Five electrons on a sphere

Five electrons move on a continuous sphere of radius R = 1.5 bohr. In units of R and ħ²/mR², and with angular momenta l, H = Σ½lᵢ² + ΣV over ten pairs, with V = 1.5/r along the chord r. E is the lowest level of symmetry ⁴S°.

Bounds are rounded outwards (lower ones down, upper ones up); a tiny safety margin can shift even round values. Gaps come from the printed numbers.

Shells l = 0, 1, 2, 3, … have energies 0, 1, 3, 6, … This symmetry first occurs in the configuration s²p³, and has 1, 1, 1, 2, 3, 4, 1, … multiplets at kinetic energies 3, 6, 7, 9, 10, 11, 12, … So r ≤ 2 gives E ≥ 3 + 10 × 0.75 = 10.5.

In Legendre polynomials 1/r = ΣPₖ and r = 4/3 − (4/5)P₁ − (4/21)P₂ − … By exchange symmetry and angular momentum J, that state and the first of some other symmetries have these numbers of pairs.
pair | J | ⟨1/r⟩ = ⟨P₀⟩ + ⟨P₁⟩ + … | ⟨r⟩ | ⁴S° | ²P° | ²D° | ²Sᵉ
s², symmetric | 0 | 1 | 4/3 | 1 | 1 | 1 | 0
sp, antisymmetric | 1 | 1 − 1/3 = 2/3 | 8/5 | 9/2 | 9/2 | 9/2 | 3
sp, symmetric | 1 | 1 + 1/3 = 4/3 | 16/15 | 3/2 | 3/2 | 3/2 | 1
p², antisymmetric | 1 | 1 + 0 − 1/5 = 4/5 | 48/35 | 3 | 3/2 | 3/2 | 3
p², symmetric | 0 | 1 + 0 + 2/5 = 7/5 | 44/35 | 0 | 2/3 | 0 | 4/3
p², symmetric | 2 | 1 + 0 + 1/25 = 26/25 | 232/175 | 0 | 5/6 | 3/2 | 5/3
For ⁴S°, first order is 3 + 1.5 × (1.0000 + 3.0000 + 2.0000 + 2.4000), so E ≤ 15.601. Bazley's V ≥ Π(ΠV⁻¹Π)⁻¹Π, with Π projecting on this configuration, puts 1/⟨r⟩ for ⟨1/r⟩, giving 3 + 1.5 × (0.7500 + 2.8125 + 1.4063 + 2.1875) ≈ 13.734, but the untouched levels start at 6, so only that much is proved.

Projecting V + c on all products under a kinetic cut leaves the others above cut − 10c. For example 1/(V + 0.6) ≈ 0.561 − 0.246P₁ − 0.0991P₂ − 0.0524P₃ − … Against Rayleigh–Ritz there, relative to the Coulomb shift 11.9:
cut | multiplets | c | lower | upper | gap | time
7 | 2 | 0 | 7.000 | 15.236 | 69% | 70 ms
10 | 5 | 0 | 10.000 | 15.130 | 43% | 0.15 s
13 | 13 | 0 | 13.000 | 15.001 | 17% | 0.37 s
16 | 28 | 0.1 | 14.703 | 14.973 | 2.3% | 0.78 s
21 | 69 | 0.6 | 14.764 | 14.946 | 1.5% | 2.9 s
At the last cut c = 0 would give 14.744. Altogether 14.764 ≤ E ≤ 14.946. In the trial state's main configurations, the projected (and trial) state has weight 0.923 (0.897) in s²p³, 0.054 (0.069) in sp³d, 0.006 (0.012) in sp²df, 0.006 (0.010) in p³d² and 0.009 (0.008) in s²pd², and its pairs average P₁ ≈ −0.147 (−0.150), P₂ ≈ −0.078 (−0.082) and P₃ ≈ −1×10⁻⁵ (−0.005).

The same method encloses those other symmetries' lowest levels.
symmetry | first in | first order | lowest level | against E
²P° | s²p³ | 3 + 1.5 × (1.0000 + 3.0000 + 2.0000 + 1.2000 + 0.9333 + 0.8667) ≈ 16.500 | [15.13, 15.54] | 0.184 to 0.776 above
²D° | s²p³ | 3 + 1.5 × (1.0000 + 3.0000 + 2.0000 + 1.2000 + 1.5600) ≈ 16.140 | [14.98, 15.33] | 0.034 to 0.566 above
²Sᵉ | sp⁴ | 4 + 1.5 × (2.0000 + 1.3333 + 2.4000 + 1.8667 + 1.7333) ≈ 18.000 | [16.00, 16.92] | 1.054 to 2.156 above